11 repelling beads joined by 12 springs

Classical beads a to k move in a plane. Each of the springs ab, ae, bc, cd, ce, cf, fg, gh, gj, gk, hi, ij has the energy r²/2, and each of the 55 pairs of beads adds 1/r³, r being their distance. Springs can cross. Enclose the lowest energy E₀.

Bounds are rounded outwards (lower ones down, upper ones up), the best c down, and energies in other dimensions up. Unless stated otherwise, gaps come from the printed bounds, and shares of the gap are rounded so that they add up.

For any w > 0, 1/r³ ≥ m(w) − wr²/2 with m = (5/2)(w/3)^(3/5), and equality at w = 3/r⁵. Giving each pair a weight w leaves Σ m(w) plus a quadratic form in the positions, with the matrix Ω = L − L(w), where L is the springs' graph Laplacian and L(w) that of the weights. So Ω ⪰ 0 proves E₀ ≥ Σ m(w).

Equal weights. The degrees are 2, 2, 4, 1, 2, 2, 4, 2, 2, 2, 1, and det(λ − L) = λ(λ − 2)²(λ⁴ − 9λ³ + 23λ² − 16λ + 2)(λ⁴ − 11λ³ + 39λ² − 52λ + 22). Its lowest nonzero root, 0.1592, must cover the eigenvalue 11w of L(w), so w = 0.01447 (rounded down) and E₀ ≥ 5.60.

Paths. There are 12, 15, 10, 11, 6, 1 pairs at graph distances D = 1, 2, 3, 4, 5, 6. Try w = c/D⁵. By Cauchy–Schwarz a pair's r² is at most D times the sum of r² along a shortest path, so it loads each spring there by c/D⁴, shared equally among such paths. The loads, divided by c, are
cf fg: 1 + 4/16 + 7/81 + 11/256 + 6/625 + 1/1296 = 1.3898
bc ce gh gj: 1 + 3/16 + 2/81 + (7/2)/256 + (5/2)/625 + (1/2)/1296 = 1.2302
cd gk: 1 + 3/16 + 2/81 + 3/256 + 1/625 = 1.2255
ab ae hi ij: 1 + 1/16 + 1/81 + (1/2)/256 + (3/2)/625 + (1/2)/1296 = 1.0796
Loads up to 1 keep Ω ⪰ 0, so c ≈ 0.7195. The unrounded c gives m ≈ 1.06146, 0.13268, 0.03931, 0.01659, 0.00849, 0.00491 and E₀ ≥ 15.35. Testing Ω directly allows c = 0.7876, for 16.21.

Free weights. E is convex in the Gram matrix of the beads, so its minimum in 10 dimensions is easy to find, and its unrounded distances give the best w, here rounded down.
pairs | D | r | w | m | r in 2D
ab ae hi ij | 1 | 1.287 | 0.85 | 1.1731 | 1.28
bc ce gh gj | 1 | 1.351 | 0.665 | 1.0124 | 1.36–1.37
cd gk | 1 | 1.332 | 0.716 | 1.0583 | 1.34
cf fg | 1 | 1.384 | 0.591 | 0.9432 | 1.40
ac gi | 2 | 1.985 | 0.0973 | 0.3195 | 2.06
bd de hk jk | 2 | 2.222 | 0.0553 | 0.2277 | 1.90–2.67
be hj | 2 | 1.737 | 0.189 | 0.4759 | 1.66
bf ef fh fj | 2 | 2.395 | 0.0381 | 0.1821 | 2.12–2.77
cg | 2 | 2.767 | 0.0184 | 0.1176 | 2.81
df fk | 2 | 2.181 | 0.0607 | 0.2408 | 2.04
ad ik | 3 | 2.871 | 0.0153 | 0.1053 | 3.05
af fi | 3 | 3.116 | 0.0102 | 0.0826 | 3.24
bg ch cj eg | 3 | 3.677 | 0.00446 | 0.0503 | 3.33–4.17
ck dg | 3 | 3.389 | 0.0067 | 0.0642 | 3.23
ag ci | 4 | 4.404 | 0.0018 | 0.0292 | 4.54
bh bj eh ej | 4 | 4.529 | 0.00157 | 0.0269 | 4.24–5.54
bk dh dj ek | 4 | 4.217 | 0.00224 | 0.0333 | 3.19–4.48
dk | 4 | 3.963 | 0.00307 | 0.0402 | 4.07
ah aj bi ei | 5 | 5.240 | 0.000759 | 0.0174 | 5.32–5.89
ak di | 5 | 4.907 | 0.00105 | 0.0211 | 4.47
ai | 6 | 5.949 | 0.000402 | 0.0119 | 6.47
Ω has the diagonal 0.172, 0.192, 1.23, 0.082, 0.192, 0.524, 1.23, 0.192, 0.172, 0.192, 0.082, and exact elimination finds only the positive pivots 0.172, 0.06, 0.156, 0.003, 0.003, 0.109, 0.161, 0.009, 0.003, 0.0008. So E₀ ≥ 17.74. Weights of 14 digits (0.02 s) give 17.75, and with the best of 150 descents in 2D,
17.75 ≤ E₀ ≤ 17.94.

Relative to the upper bound, the gap is 69% with equal weights, 14% with paths, 9.6% with the best c and 1.1% with free weights. The relaxed optimum spans 5 dimensions (numerically), with Σx² = 44.7, 3.97, 3.70, 1.51, 1.51 along its principal axes. The trial has Σx² = 48.7, 8.81. Of the gap, from unrounded values, 1.2% is the quadratic form Ω, and the tangents lose 98.8%, led by the rows of bd (45.4%), bf (22.2%) and bk (10.5%). The best energies found in 1D (40.19) and in 3D (17.76) obey the same bound.